Certifying the spin gap of a C₁₂H₁₀ anion with two pentagons in the extended Hubbard model

The neutral parent is C₁₂H₁₀, with the SMILES C=C1C=CC(=C)C1=C1C=CC=C1. Its 12 carbons, numbered in that order, have one π orbital each, and the 13 bonds are 1–2–3–4–5–6, 7–8–9–10–11–12, 2–7, 5–7 and 8–12. The Hamiltonian is H = −t Σ hᵢⱼ + U Σ nᵢ↑nᵢ↓ + V Σ (nᵢ − 1)(nⱼ − 1), where hᵢⱼ = Σσ (c†ᵢσ cⱼσ + h.c.) hops along a bond. Here t = 1, U = 6 and V = 1.5 on the bonds, so energies are in units of t.

For 13 π electrons in this finite lattice model, E(S) is the lowest energy with total spin S. Which spin lies lowest, and by how much?

Bounds are rounded outwards (lower ones down, upper ones up). Gaps and ratios come from the rounded numbers.

The Hückel levels are −2.40000, −1.94692, −1.24698, −1, −0.61803, −0.50166, 0.12810, 0.44504, 1.49941, 1.61803, 1.80194 and 2.22108, so 13 free electrons leave an open shell, with one in the orbital at 0.12810. Atom by atom, the frontier orbital is (0.48, −0.06, 0.05, 0.05, −0.06, 0.48, −0.52, 0.19, 0.25, −0.22, −0.22, 0.25) at 0.12810. The table has the first four of the six possible spins.

S | multiplets | free electrons | E(S) ≤ (Lanczos vector)
1/2 | 339,768 | −15.30 | −2.111
3/2 | 283,140 | −14.35 | −1.800
5/2 | 94,380 | −12.23 | −0.694
7/2 | 13,728 | −9.62 | 0.530

The trial states suggest Δ = E(3/2) − E(1/2) ≈ 0.311, but a positive lower bound on Δ needs a lower bound on E(3/2) above −2.111. We minimize ⟨H⟩ over moments for which ⟨A†B⟩ is a positive semidefinite matrix, and verify the dual solution in interval arithmetic. The sector enters as ⟨A†Z⟩ = 0 for Z = Σnᵢ − 13 and the total Sᶻ − S and S⁺, which annihilate a multiplet's top state. Moments are averaged over the four permutations of the atoms that preserve H. Rung 0 draws A and B from 1, cᵢσ, nᵢ, nᵢ↑nᵢ↓, cᵢ↑cᵢ↓ and the spins Sᵢ, and each later rung adds a family, all together with adjoints, spin-rotated images and i ↔ j.

rung | added | moments | seconds | E(1/2) ≥ | E(3/2) ≥ | Δ ≥ | Δ ≤
0 | – | 396 and 396 | 0.6 | −10.345 | −9.456 | −7.345 | 8.545
1 | nᵢ↓cᵢ↑ on the 12 atoms | 566 and 566 | 1.1 | −5.727 | −5.218 | −3.107 | 3.927
2 | c†ᵢσ cⱼσ′ and cᵢσ cⱼσ′ on the 13 bonds | 1566 and 1566 | 12 | −4.059 | −3.499 | −1.388 | 2.259
3 | Sᶻᵢcⱼ↑ + S⁻ᵢcⱼ↓ on the 13 bonds | 2150 and 2150 | 23 | −3.525 | −3.109 | −0.998 | 1.725
4 | nᵢcⱼ↑ on the 13 bonds | 3108 and 3108 | 60 | −3.216 | −2.783 | −0.672 | 1.416
5 | c†ⱼ↓cᵢ↑cᵢ↓ on the 13 bonds | 4388 and 4388 | 116 | −3.021 | −2.598 | −0.487 | 1.221

No rung proves Δ > 0: the last leaves 0.798 between the bounds on E(3/2), which is 2.6 times the expected gap. The differences of each rung's two lower bounds, 0.509, 0.560, 0.416, 0.433 and 0.423 from rung 1 on, are only estimates. At rung 3, a rotation-invariant mixture with only ⟨S²⟩ ≥ 15/4 has 984 moments and gives E(3/2) ≥ −3.588, a loss of 0.479. Keeping Sᶻ = 3/2 but dropping the condition on S⁺ gives −3.116, a loss of 0.007.

Some uncertified moments at rung 5, beside the symmetry-averaged trial states', are:

moment | S = 1/2, optimum | S = 1/2, trial | S = 3/2, optimum | S = 3/2, trial
⟨Sᶻ₁⟩ | 0.165 | 0.140 | 0.377 | 0.412
⟨Sᶻ₂⟩ | −0.017 | −0.062 | −0.004 | −0.069
⟨Sᶻ₃⟩ | 0.030 | 0.002 | 0.125 | 0.203
⟨Sᶻ₇⟩ | 0.064 | 0.193 | 0.121 | 0.176
⟨Sᶻ₈⟩ | 0.007 | 0.049 | 0.046 | 0.108
⟨Sᶻ₉⟩ | 0.022 | 0.012 | 0.099 | −0.004
⟨Sᶻ₁₀⟩ | 0.014 | 0.038 | 0.069 | 0.066
⟨h₁₂⟩ | 0.919 | 1.077 | 0.722 | 0.716
⟨h₂₃⟩ | 0.866 | 0.615 | 0.967 | 1.040
⟨h₂₇⟩ | 0.859 | 0.751 | 0.862 | 0.792
⟨h₃₄⟩ | 1.084 | 1.191 | 0.909 | 0.625
⟨h₇₈⟩ | 0.803 | 0.809 | 0.798 | 0.821
⟨h₈₉⟩ | 0.928 | 0.922 | 0.890 | 0.854
⟨h₉,₁₀⟩ | 1.062 | 1.167 | 0.984 | 1.178
⟨h₁₀,₁₁⟩ | 0.966 | 0.922 | 0.949 | 0.806
electrons per orbital at −1.00000 | 1.764 | 1.804 | 1.729 | 1.808
electrons per orbital at −0.61803 | 1.589 | 1.787 | 1.522 | 1.740
electrons per orbital at −0.50166 | 1.510 | 1.592 | 1.322 | 1.091
electrons per orbital at 0.12810 | 1.033 | 1.018 | 1.025 | 1.012
electrons per orbital at 0.44504 | 0.710 | 0.521 | 0.949 | 0.992

For other values of V the first rungs give these lower bounds on Δ.

V | E(1/2) ≤ | E(3/2) ≤ | difference | rung 1 | rung 2 | rung 3
0 | −0.900 | −0.660 | 0.240 | −1.366 | −1.072 | −0.476
0.75 | −1.426 | −1.155 | 0.271 | −2.164 | −1.247 | −0.749
3 | −4.581 | −4.091 | 0.490 | −5.789 | −1.559 | −1.488
6 | −24.159 | −22.787 | 1.372 | −6.771 | −1.213 | −1.196